A spin-6 Bose gas with collision energies 4, 4, 6, 0, 4, 7, 5: bounds for all particle numbers

N bosons of spin f = 6 share one spatial mode, so each has 13 states. With n_F the number of pairs of total spin F = 0, 2, 4, 6, 8, 10, 12,
H = 4 n₀ + 4 n₂ + 6 n₄ + 4 n₈ + 7 n₁₀ + 5 n₁₂.
Bound the ground-state energy E_N for every N, and the energy per pair e = lim 2E_N/N².

Bounds are rounded outwards (lower ones down, upper ones up), and the certificate's constant and x_F terms down. Gaps and percentages come from the printed numbers, and pair fractions are rounded to sum to 1.

The energy per pair is linear in the fractions x_F of pairs with each F, and any condensate bounds it from above. In one Zeeman state the x_F are squared Clebsch–Gordan coefficients, and the energies are about 5 for |6⟩, 5.957 for |5⟩, 5.165 for |4⟩, 3.919 for |3⟩, 4.702 for |2⟩, 4.580 for |1⟩ and 4.566 for |0⟩. The lowest has x = (0, 0, 0, 84/323, 24/133, 1485/7429, 1100/3059). Among all superpositions of two Zeeman states, the following have the two lowest interior minima. The state √p |6⟩ + √(1 − p) |−3⟩ has at most 5 p² + 3.9191 (1 − p)² + 4.7472 p(1 − p), which is at most 3.347 at p = 0.37. The state √p |6⟩ + √(1 − p) |−2⟩ has at most 5 p² + 4.7020 (1 − p)² + 5.1730 p(1 − p), which is at most 3.714 at p = 0.467. Varying all 13 amplitudes gives e ≤ 3.331, with x ≈ (0, 0.00005, 0.09816, 0.34213, 0.19571, 0.06953, 0.29442).

For k = 1, …, 12, the rank-k multipole's square, N + 2 Σ R_k(F) n_F with the 6j symbol R_k(F) = 13{6 6 F; 6 6 k}, isn't negative. So G_k = Σ R_k(F) x_F ≥ −1/(N − 1), which tends to 0. Minimizing over the x_F under such conditions bounds e from below. Start from e ≥ 0 at x₆ = 1, and each time impose the violated one that gains most. Only the closest runners-up are named, and bounds come from the unrounded minima.
1. G₁ = (−42 x₀ − 39 x₂ − 32 x₄ − 21 x₆ − 6 x₈ + 13 x₁₀ + 36 x₁₂)/42 is −0.5 there. Imposing G₁ ≥ 0 gives e ≥ 1.842, at x₆ = 12/19 and x₁₂ = 7/19. In its place, G₅ (which was −0.17) would give 1.681, G₈ (which was −0.33) would give 0.995 and G₄ (which was −0.27) would give 0.843.
2. G₈ = (49742 x₀ − 23902 x₂ + 17461 x₄ − 16485 x₆ + 18657 x₈ + 6193 x₁₀ + 121 x₁₂)/49742 is −0.208 there. Imposing G₈ ≥ 0 gives e ≥ 2.679, at x₀ ≈ 0.143, x₆ ≈ 0.436 and x₁₂ ≈ 0.421. In its place, G₅ (which was −0.075) would give 2.624, G₇ (which was −0.044) would give 2.394 and G₄ (which was −0.092) would give 2.215.
3. G₅ = (−5236 x₀ − 578 x₂ + 2320 x₄ − 903 x₆ − 930 x₈ + 1749 x₁₀ + 484 x₁₂)/5236 is −0.179 there. Imposing G₅ ≥ 0 gives e ≥ 3.238, at x₄ ≈ 0.1322, x₆ ≈ 0.3432, x₈ ≈ 0.1773 and x₁₂ ≈ 0.3473. In its place, G₇ (which was −0.17) would give 2.754.
4. G₇ = (−106590 x₀ + 36822 x₂ − 6935 x₄ − 8145 x₆ + 8145 x₈ + 29425 x₁₀ + 1089 x₁₂)/106590 is −0.0177 there. Imposing G₇ ≥ 0 gives e ≥ 3.297, at x₄ ≈ 0.1037, x₆ ≈ 0.3463, x₈ ≈ 0.1881, x₁₀ ≈ 0.0569 and x₁₂ ≈ 0.3050. In its place, G₄ (which was −0.0058) would give 3.265.
5. G₄ = (47124 x₀ + 17136 x₂ − 17297 x₄ − 12600 x₆ + 16542 x₈ − 1584 x₁₀ + 9801 x₁₂)/47124 is −0.0031 there. Imposing G₄ ≥ 0 gives e ≥ 3.310, at x₂ ≈ 0.004, x₄ ≈ 0.106, x₆ ≈ 0.341, x₈ ≈ 0.188, x₁₀ ≈ 0.051 and x₁₂ ≈ 0.310.
All 12 now hold. As Σ x_F = 1,
4 x₀ + 4 x₂ + 6 x₄ + 4 x₈ + 7 x₁₀ + 5 x₁₂ ≥ 3.3102 + 0.0173 G₁ + 1.57 G₈ + 8.623 G₅ + 2.699 G₇ + 4.069 G₄ + 6.3901 x₀,
so for every N, 3.3102 N(N − 1) − 16.9783 N ≤ 2E_N ≤ 3.331 N(N − 1). This certificate is rounded.

Unrounded, the best condensate has, for k ≤ 8, G₁ ≈ 2.0×10⁻⁵, G₂ ≈ 0.055, G₃ ≈ 0.28, G₄ ≈ 0.00010, G₅ ≈ 0.00016, G₆ ≈ 0.074, G₇ ≈ 0.0046, G₈ ≈ 0.0038. With its energy rounded up to 3.331, the excess of 0.0208 over 3.3102 comes from the certificate's terms (multiplier times value in the unrounded state), led by 2.699·0.00464 for G₇ (60%), 1.57·0.00383 for G₈ (29%), 8.623·0.000165 for G₅ (7%) and 4.069·0.000105 for G₄ (2%). The other 2% is rounding.

Any q of the bosons have at least the q-particle ground energy, so that energy per pair also bounds e. It can be taken for the plain H, or after subtracting the best multiples of the G_k.
q | levels | e ≥, plain | e ≥, with G_k | gap | time
2 | 7 | 0.000 | 3.310 | 1.7% | 2 ms
3 | 25 | 0.000 | 3.310 | 1.7% | 0.1 s
4 | 86 | 1.706 | 3.310 | 1.7% | 0.4 s
6 | 676 | 2.053 | 3.310 | 1.7% | 2 s
Gaps are shares of 418/91 − 3.331, the gain over the mean pair energy. So 3.310 ≤ e ≤ 3.331. With the energy capped at that upper bound, the linear program proves that the optimal condensate has x₀ ≤ 0.004 and a spin per boson, √(42 G₁), of at most 1.02.

At finite N, the bounds on E_N are:
N | ≥ (same certificate) | ≥ (linear program at this N) | ≤ (diagonalization) | ≤ (condensate)
4 | −14.1 | 3.6 | 10.3 | 20.0
5 | −9.4 | 10.0 | 20.6 | 33.4
6 | −1.3 | 20.0 | 30.9 | 50.0
8 | 24.7 | 48.4 | 71.6 | 93.3
9 | 42.7 | 67.2 | 92.1 | 120.0